13 particles with the Coulomb repulsion 1/r in a periodic 2D cell

13 identical classical particles lie in a periodic cell of area 13, which is a square. They and their images interact by v(r) = 1/r, in a uniform neutralizing background. Enclose e₀, the least value of the energy per particle e.

Bounds, including those on the frustration, are rounded outwards (lower ones down, upper ones up) after allowing for numerical error, which can move even a round value. Gaps come from the printed bounds.

The edges are 3.606, 3.606, and the wave exp(2πik·x) with indices (n₁ n₂) has k² = q/13, where q = n₁² + n₂². Take Ewald's split v = s + w with s = erfc(√π r)/r, and let a hat denote the Fourier transform. Then e = b + ½ Σ s(r) + ½ Σ m ŵ(k). The first sum is over a particle's partners and images, averaged over particles, and the second over k ≠ 0, with m = |Σ exp(2πik·x)|²/169. The constant is b = [−ŝ(0) − w(0)]/2 = −2. Both sums are nonnegative, so e₀ ≥ −2.0001.

A Bravais lattice fits if its reciprocal basis has integer indices with determinant ±13. The best found are:
basis | q | first three r (partners) | ½ Σ s | ½ Σ m ŵ | e, at most
(3 2) (2 −3) | 13, 13 | 1 (4), 1.414 (4), 2 (4) | 0.024934 | 0.024934 | −1.95013
(1 3) (4 −1) | 10, 17 | 0.877 (2), 1.144 (2), 1.387 (2) | 0.0360 | 0.0360 | −1.9280
(1 2) (5 −3) | 5, 34 | 0.62 (2), 1.24 (2), 1.617 (2) | 0.1951 | 0.1951 | −1.609
(1 1) (7 −6) | 2, 85 | 0.392 (2), 0.784 (2), 1.177 (2) | 0.90 | 0.90 | −0.20
The best of 304 numerical descents is lower by 0.00034. A particle's nearest partners average 1.23 at 0.96–0.97, 1.23 at 1.00, 0.92 at 1.04, 0.62 at 1.10, 0.62 at 1.16 and 0.62 at 1.32, and its verified energy gives e₀ ≤ −1.95047.

Following Delsarte and Yudin, move a function g(x) = Σ g_k cos(2πk·x)/13 from the first sum to the second. Both stay nonnegative if g lies below s summed over images and g_k ≥ −ŵ(k), and the bound rises by [g₀ − g(0)]/2. Linear programs find g, and Taylor bounds on boxes prove the inequality. Gaps are relative to the 0.0495 between b and the upper bound. Unused waves have g_k = 0, so their ½ Σ m ŵ is dropped, which is listed for the best trial on the same scale. The relaxed (dual) optimum can give an unused wave an impossible m ≤ −0.002, and the first with k² < 5.5 is named.
q up to | waves | lower bound | gap | dropped | violated | seconds
4 | 12 | −1.9944 | 89% | 50% | m(2 1) = −0.25 | 0.1
8 | 24 | −1.9811 | 62% | 49% | m(3 0) = −0.058 | 0.04
13 | 44 | −1.9693 | 38% | 5.7% | m(4 2) = −0.12 | 0.1
29 | 96 | −1.95828 | 16% | under 0.1% | m(5 3) = −0.19 | 0.2
41 | 136 | −1.95796 | 15% | under 0.1% | m(6 5) = −0.037 | 0.2
65 | 212 | −1.95795 | 15% | under 0.1% | – | 0.1
So −1.95795 ≤ e₀ ≤ −1.95047.

Some waves of the best certificate, with m averaged over those related by symmetry (uncertified; 0 means zero within the solvers' tolerance):
indices | number | q | k | ŵ | ŵ + g_k | m, relaxed | m, trial
(1 0) | 4 | 1 | 0.277 | 1.76 | 1.78 | 0 | 5×10⁻⁶
(1 1) | 4 | 2 | 0.392 | 0.830 | 0.839 | 0 | 0.0002
(2 0) | 4 | 4 | 0.555 | 0.296 | 0.283 | 0 | 1×10⁻⁵
(2 1) | 8 | 5 | 0.620 | 0.194 | 0.175 | 0 | 0.00065
(2 2) | 4 | 8 | 0.784 | 0.0628 | 0.0396 | 0 | 2×10⁻⁵
(3 0) | 4 | 9 | 0.832 | 0.0445 | 0.0241 | 0 | 0.0067
(3 1) | 8 | 10 | 0.877 | 0.0318 | 0.0118 | 0 | 0.0042
(3 2) | 8 | 13 | 1.000 | 0.0122 | 0 | 0.28 | 0.41
(4 0) | 4 | 16 | 1.109 | 0.00489 | 0 | 0.30 | 0.096
(4 1) | 8 | 17 | 1.144 | 0.00363 | 0 | 0.24 | 0.076
(3 3) | 4 | 18 | 1.177 | 0.00270 | 0 | 0.21 | 0.0096
(4 2) | 8 | 20 | 1.240 | 0.00151 | 0.00045 | 0 | 0.070
(5 1) | 8 | 26 | 1.414 | 0.000278 | 0.0020 | 0 | 0.26
Over all waves, and from unrounded values, the trial's ½ Σ (ŵ + g_k) m is 50% of the gap, with 28% from (5 1), and its pairs' s − g is the rest.

The infinite triangular crystal has e = −1.96052. This cell provably frustrates it, by between 0.0025 and 0.011 per particle.